Weighted Anderson clusters for the spin-½ Heisenberg diamond chain with bonds between its nodes

Each cell n ∈ ℤ has spins aₙ, bₙ and cₙ of length ½ (ħ = 1), and

H = Σₙ [aₙ·bₙ + aₙ·cₙ + bₙ·aₙ₊₁ + cₙ·aₙ₊₁ + bₙ·cₙ + 0.5 aₙ·aₙ₊₁].

Bound the ground-state energy per cell, e, by sharing each coupling among its copies in a finite cluster, equally and then optimally.

Gaps come from the printed, rounded bounds.

If the translates of K add up to H, then e is at least K's lowest level. All bounds are verified and rounded outwards. On the consecutive sites a₁, b₁, c₁, a₂ (written a₁…a₂), equal shares give

K = a₁·b₁ + a₁·c₁ + b₁·a₂ + c₁·a₂ + b₁·c₁ + (1/2) a₁·a₂.

For total spin 0, with a₁ + b₁ of length 0 or 1, the matrix is [[−3/2, −√3/8], [−√3/8, −5/4]]. The sectors of K begin at −1.625 for total spin 0 (2 multiplets), −0.625 for 1 (3) and 1.375 for 2 (1). So e ≥ −1.625.

On a₁…b₂, equal shares give

K = (1/2) (a₁·b₁ + a₂·b₂ + a₁·a₂) + a₁·c₁ + b₁·a₂ + c₁·a₂ + b₁·c₁.

The sectors of K begin at −1.567 for total spin ½ (5 multiplets), −0.679 for 3/2 (4) and 1.375 for 5/2 (1). So e ≥ −1.567.

The lowest multiplet has ⟨a₁·b₁⟩ = 0.05 and ⟨a₂·b₂⟩ = −0.29. To first order, moving part of a positive coupling to a copy with a higher mean raises the level. Optimizing and rounding gives

K = 0.7 a₁·b₁ + 0.3 a₂·b₂ + a₁·c₁ + b₁·a₂ + c₁·a₂ + b₁·c₁ + 0.5 a₁·a₂.

The sectors of K begin at −1.537 for total spin ½, −0.647 for 3/2 and 1.375 for 5/2. So e ≥ −1.537.

Matrix-product states of bond dimension χ give e ≤ −1.132 (χ = 2), −1.1918 (χ = 4), −1.19885 (χ = 8) and −1.19886 (χ = 16 to 48). For 13 of the 28 clusters tried, picked by their results, the table has the lower bound with equal shares, that level's total spin, and the bound with optimized shares. A gap is the distance to −1.19886 as a fraction of |e| ≈ 1.19886.

cluster | spins | states | equal shares | total spin | gap | optimized | gap | time
a₁…a₂ | 4 | 16 | −1.625 | 0 | 36% | −1.625 | 36% | 0.01 s
a₁…b₂ | 5 | 32 | −1.567 | ½ | 31% | −1.537 | 28% | 0.01 s
a₁…c₂ | 6 | 64 | −1.625 | 0 | 36% | −1.233 | 2.8% | 0.02 s
a₁…a₃ | 7 | 128 | −1.341 | ½ | 12% | −1.2047 | 0.49% | 0.03 s
a₁…b₃ | 8 | 256 | −1.410 | 0 | 18% | −1.2047 | 0.49% | 0.07 s
a₁…c₃ | 9 | 512 | −1.412 | ½ | 18% | −1.2024 | 0.30% | 0.1 s
a₁…a₄ | 10 | 1024 | −1.341 | 0 | 12% | −1.2012 | 0.20% | 0.3 s
b₁…b₄ | 10 | 1024 | −1.429 | 0 | 19% | −1.2024 | 0.30% | 0.3 s
c₁…c₄ | 10 | 1024 | −1.429 | 0 | 19% | −1.2024 | 0.30% | 0.3 s
a₁…b₄ | 11 | 2048 | −1.327 | ½ | 11% | −1.2012 | 0.20% | 1 s
a₁…c₄ | 12 | 4096 | −1.343 | 0 | 12% | −1.2012 | 0.20% | 4 s
a₁…a₅ | 13 | 8192 | −1.270 | degenerate | 5.9% | −1.19932 | 0.038% | 5 s
c₁…a₆ | 14 | 16384 | −1.314 | 0 | 9.6% | −1.19932 | 0.038% | 10 s

So −1.19932 ≤ e ≤ −1.19886. The lower bound comes from the row a₁…a₅, by a separate certificate that is not printed. Optimized, a₁…c₂ already beats the −1.270 of 13 spins with equal shares. The cluster b₁…b₄, which cuts a₁·b₁, a₁·c₁, a₁·a₂ on the left and a₄·c₄, b₄·a₅, b₄·c₄, a₄·a₅ on the right, leaves an optimized gap of 0.00354, which is 1.5 times the 0.00234 of a₁…a₄, which cuts b₀·a₁, c₀·a₁, a₀·a₁ on the left and a₄·b₄, a₄·c₄, a₄·a₅ on the right. On a₁…a₄ optimizing gains 0.1398. With the rest kept equal, reweighting aₙ·bₙ, aₙ·cₙ, bₙ·aₙ₊₁, cₙ·aₙ₊₁ and bₙ·cₙ alone recovers over 99.9% of the unrounded gain; aₙ·aₙ₊₁ alone, 54% (separate gains need not add up).

On a₁…a₅, the rounded shares below, listed from left to right, prove e ≥ −1.210. This cluster's −1.19932 in the table above uses the shares before rounding. At the optimum, some state of the lowest level gives all copies of a term one mean. The means are uncertified.

term | copies' means at equal shares (averaged over several lowest states) | new shares | common mean at the optimum | trial state
aₙ·bₙ | −0.50, −0.17, −0.25, −0.42 | 0.03, 0.32, 0.43, 0.22 | −0.246 | −0.247
aₙ·cₙ | −0.50, −0.17, −0.25, −0.42 | 0.03, 0.32, 0.43, 0.22 | −0.246 | −0.247
bₙ·aₙ₊₁ | −0.42, −0.25, −0.17, −0.50 | 0.23, 0.42, 0.32, 0.03 | −0.246 | −0.247
cₙ·aₙ₊₁ | −0.42, −0.25, −0.17, −0.50 | 0.23, 0.42, 0.32, 0.03 | −0.246 | −0.247
bₙ·cₙ | 0.25, −0.25, −0.25, 0.25 | 0.12, 0.38, 0.38, 0.12 | −0.250 | −0.250
aₙ·aₙ₊₁ | 0.22, 0.05, 0.05, 0.22 | 0.08, 0.17, 0.17, 0.08 | 0.072 | 0.075

Periodic rings have the uncertified energies per cell −1.1377 for 3 cells (above [−1.19932, −1.19886]), −1.2011 for 4 (below) and −1.1714 for 5 (above).

With coupling J on aₙ·aₙ₊₁, the cluster a₁…b₂ has these rounded best shares. The upper bounds use χ ≤ 16.

J | equal-share bound | shares of aₙ·bₙ | e ≥ | e ≤
0.25 | −1.581 | 0.6, 0.4 | −1.573 | −1.221
0.75 | −1.596 | 0.75, 0.25 | −1.514 | −1.184
1 | −1.684 | 1, 0 | −1.5 | −1.192
1.5 | −1.972 | 1, 0 | −1.875 | −1.414